Effective mass along ∇z from the ground state's density, in a tetragonal lattice with space group P4/nnc

In the infinite continuum, H = −∇² + (∇²√ρ)/√ρ has ground state √ρ, where

ρ = 1 − 0.25 C₁ − 0.6 C₂
C₁ = sin x sin z + sin y sin z
C₂ = sin 2x cos y sin 2z − cos x sin 2y sin 2z

The coordinates are the phases of the reciprocal basis vectors, in which ∇² = ∂x² + ∂y² + 1.5∂z². For small k along ∇z the lowest band is φ|k|². Bound φ = m/m*, which is also a mean-field condensate's superfluid fraction at this density.

Bounds and percentage ranges are rounded outwards (lower limits down, upper ones up). Percentages come from the printed numbers.

For periodic u, the state √ρ exp(iκ(z + u)) has energy κ²J, where J = ⟨ρ|∇(z + u)|²⟩ is a mean over the cell. The best u is exact to order κ², so φ = min J/1.5. Subdividing the cell proves 0.06 ≤ ρ ≤ 1.94, so φ ≥ 0.06. By Cauchy–Schwarz, any conserved current also gives a lower bound. A uniform one gives φ ≥ 1/⟨1/ρ⟩ ≥ 0.81, and straight streamlines (Leggett) the mean of each line's harmonic mean, φ ≥ 0.85. At fixed z, ρ averages to 1, so no u(z) improves on φ ≤ 1.

Any u has a residual r = ∇·ρ∇(z + u), and correcting it would lower J by exactly ⟨r (−∇·ρ∇)⁻¹ r⟩. Replacing ρ there by its extremes puts the minimum between J − R/0.06 and J − R/1.94, where R = ⟨r (−∇²)⁻¹ r⟩. These 14 waves are needed, with −∇²f = tf:

wave | t | mean square
f₁ = sin x cos z + sin y cos z | 2.5 | 1/2
f₂ = sin 2x cos y cos 2z − cos x sin 2y cos 2z | 11 | 1/4
f₃ = sin 2z | 6 | 1/2
f₄ = sin x sin y sin 2z | 8 | 1/8
f₅ = cos 2x sin 2z + cos 2y sin 2z | 10 | 1/2
f₆ = cos 3x cos y sin z − cos x cos 3y sin z | 11.5 | 1/4
f₇ = cos 3x cos y sin 3z − cos x cos 3y sin 3z | 23.5 | 1/4
f₈ = sin 4z | 24 | 1/2
f₉ = sin x sin y sin 4z | 26 | 1/8
f₁₀ = cos 2x sin 4z + cos 2y sin 4z | 28 | 1/2
f₁₁ = sin 3x sin y sin 4z + sin x sin 3y sin 4z | 34 | 1/4
f₁₂ = cos 4x sin 4z + cos 4y sin 4z | 40 | 1/2
f₁₃ = sin 3x sin 3y sin 4z | 42 | 1/8
f₁₄ = cos 4x cos 2y sin 4z + cos 2x cos 4y sin 4z | 44 | 1/4

∇z·∇C₁ = 1.5 f₁ and ∇z·∇C₂ = 3 f₂. So u = 0 has r = −0.375 f₁ − 1.8 f₂ and R = 0.375²×(1/2)/2.5 + 1.8²×(1/4)/11 ≈ 0.10176, giving −0.131 ≤ φ ≤ 0.966, which gains nothing from below. Next vary u in f₁ and f₂.

−∇·(C₁∇f₁) = (3/2) f₃ + 4 f₄ − (5/4) f₅
−∇·(C₂∇f₁) = −(3/8) f₆ − (15/8) f₇
−∇·(C₁∇f₂) = (5/2) f₆ − 4 f₇
−∇·(C₂∇f₂) = 3 f₈ − (13/4) f₉ + (7/4) f₁₀ − (17/4) f₁₁ − (5/2) f₁₂ − (21/4) f₁₃ − (11/4) f₁₄

With coefficients c₁ and c₂, J = 1.5 + 0.375 c₁ + 0.9 c₂ + 1.25 c₁² + 2.75 c₂². Near its minimum, u = −0.15 f₁ − 0.16 f₂ has J ≈ 1.3983 and
r = −0.04 f₂ − 0.05625 f₃ − 0.15 f₄ + 0.046875 f₅ − 0.06625 f₆ + 0.32875 f₇ − 0.288 f₈ + 0.312 f₉ − 0.168 f₁₀ + 0.408 f₁₁ + 0.24 f₁₂ + 0.504 f₁₃ + 0.264 f₁₄.
Then R ≈ 0.00780 (its largest parts being 22% from f₈, 16% from f₁₁ and 15% from f₇), so 0.845 ≤ φ ≤ 0.930. The best u has the symmetry of ∇z·∇ρ, and all such waves up to a cutoff give:

symmetrized waves in u | J/1.5 ≤ | φ ≥ | φ ≤ | width/(1 − φ) | time
8 with t ≤ 11 | 0.932 | 0.849 | 0.930 | 108% | 1 ms
18 with t ≤ 19 | 0.932 | 0.850 | 0.930 | 106% | 1 ms
40 with t ≤ 32 | 0.929 | 0.885 | 0.928 | 57% | 1 ms
90 with t ≤ 56 | 0.927 | 0.913 | 0.926 | 17% | 3 ms
201 with t ≤ 96 | 0.9251 | 0.9222 | 0.9250 | 3.7% | 6 ms
447 with t ≤ 162.5 | 0.92478 | 0.92414 | 0.92476 | 0.82% | 17 ms

So 1.08136 ≤ m*/m ≤ 1.08209. The table's percentages take 1 − φ as 0.07524. Second order in ρ − 1 gives 1 − 0.10176/1.5, which is provably too high, by 9.8% to 11% of 1 − φ. Along ∇x, φ lies in [0.9701, 0.9709], so that direction is lighter.

Changing the modulation gives:

ρ | second order | certified φ
1 − 0.125 C₁ − 0.3 C₂ | 0.9830 | [0.9826, 0.9827]
1 − 0.6 C₂ | 0.9509 | [0.9448, 0.9453]
1 − 0.25 C₁ | 0.9813 | [0.9807, 0.9808]